Anisotropic chiral two-photon Rabi model with a cross-Kerr term: bounds on ⟨b†b⟩

A doublet (σz = ±1, σ₊ = σ₋† = |↑⟩⟨↓|) couples to untruncated oscillators a and b. In units of a's quantum,
H = a†a + b†b + 2.5σz + 0.05a†a b†b + 0.4(a²σ₊ + a†²σ₋) + 0.2(b†²σ₊ + b²σ₋).
Enclose ⟨b†b⟩ in the lowest of the states that H connects to |0,0,↑⟩ (no quanta in a, none in b).

Bounds are rounded outwards (lower ones down, upper ones up), and pivots are rounded down. Widths come from the printed numbers.

b²σ₋ annihilates |0,0,↑⟩, and a†²σ₋ and b†²σ₊ alternately generate |0,0,↑⟩, |2,0,↓⟩, |2,2,↑⟩, |4,2,↓⟩, |4,4,↑⟩, …. In this chain d(n) = ⟨n|H|n⟩ and β(n) = ⟨n−1|H|n⟩², counting sites from 0.
|2j,2j,↑⟩: d(2j) = 2j + 2j + 2.5 + 0.05(2j)² = 0.2j² + 4j + 2.5, β(2j) = 0.04(2j)(2j−1).
|2j+2,2j,↓⟩: d(2j+1) = (2j+2) + 2j − 2.5 + 0.05(2j+2)(2j) = 0.2j² + 4.2j − 0.5, β(2j+1) = 0.16(2j+2)(2j+1).
Thus d = 2.5, −0.5, 6.7, 3.9, 11.3, 8.7, 16.3, 13.9, … and β = 0, 0.32, 0.08, 1.92, 0.48, 4.8, 1.2, 8.96, ….

The lowest state is a trial state for H + εb†b, whose lowest level therefore obeys E(ε) ≤ E(0) + ε⟨b†b⟩. So E(0) is needed from above, and E(±ε) from below. The state ψ = (18, −100, 4, −1) has Σψ² = 10341 and Σdψ² = 810 − 5000 + 107.2 + 3.9 = −4078.9, and the links subtract 2(1800√0.32 + 400√0.08 + 4√1.92) ≥ 2273.8, so ⟨H⟩ ≤ (−4078.9 − 2273.8)/10341 ≤ −0.6143. Its own value of b†b, (32 + 2)/10341 ≈ 0.00329, is no bound.

For ε = 0.05, d(2j) = 0.2j² + 4.1j + 2.5 and d(2j+1) = 0.2j² + 4.3j − 0.5. For any weight q > 0, a link can lower the energy by at most qψ(n)² + (β/q)ψ(n−1)², by a completed square. So H ≥ diag R, with R(n) = d(n) − q(n) − β(n+1)/q(n+1) and q(0) = 0. The weights q(2j) = 2j and q(2j+1) = 2j+2 give
R(2j) = 0.2j² + 4.1j + 2.5 − 2j − 0.16(2j+1) = 0.2j² + 1.78j + 2.34,
R(2j+1) = 0.2j² + 4.3j − 0.5 − (2j+2) − 0.04(2j+1) = 0.2j² + 2.22j − 2.54.
Beyond site 3, R(n) ≥ R(5) = 2.7 ≥ x = −0.6143, so there the pivots of H − x, eliminated inwards by p(n) = d(n) − x − β(n+1)/p(n+1), are at least q(n). From q(4) = 4, rounding down:
p(3): 4.6143 − 0.48/4 → 4.4943
p(2): 7.4143 − 1.92/4.4943 → 6.987
p(1): 0.1143 − 0.08/6.987 → 0.1028
p(0): 3.1143 − 0.32/0.1028 → 0.0014
All are positive, so E(0.05) ≥ −0.6143.

For ε = −0.05, d(2j) = 0.2j² + 3.9j + 2.5 and d(2j+1) = 0.2j² + 4.1j − 0.5. The same q gives R(2j) = 0.2j² + 1.58j + 2.34 and R(2j+1) = 0.2j² + 2.02j − 2.54. Beyond site 3, R(n) ≥ R(5) = 2.3 ≥ x = −0.6147, and from q(4) = 4:
p(3): 4.4147 − 0.48/4 → 4.2947
p(2): 7.2147 − 1.92/4.2947 → 6.7676
p(1): 0.1147 − 0.08/6.7676 → 0.1028
p(0): 3.1147 − 0.32/0.1028 → 0.0018
So E(−0.05) ≥ −0.6147.

Hence ⟨b†b⟩ ≥ (−0.6143 + 0.6143)/0.05 = 0 (which is trivial) and ⟨b†b⟩ ≤ (−0.6143 + 0.6147)/0.05 = 0.008. With more digits in the energies, and ⟨b†b⟩ ≈ 0.00358 as the scale:
last site kept | ε | lower | upper | width/⟨b†b⟩
1 | ±0.1 | −0.39 | 0.39 | 218
1 | ±0.01 | −3.88 | 3.88 | 2168
1 | ±0.001 | −38.8 | 38.8 | 21676
3 | ±0.1 | 0.00328 | 0.00392 | 0.18
3 | ±0.01 | 0.0016 | 0.0056 | 1.1
3 | ±0.001 | −0.016 | 0.023 | 11
6 | ±0.1 | 0.00345 | 0.00372 | 0.075
6 | ±0.01 | 0.003564 | 0.003591 | 0.0075
6 | ±0.001 | 0.0035756 | 0.0035787 | 8.7e-4

The curvature −E″(0) ≈ 0.0026 adds about 0.0026|ε| to the width at small ε, while errors in the energies are divided by |ε|. From the row with last site 6 and ε = ±0.001, 0.0035756 ≤ ⟨b†b⟩ ≤ 0.0035787.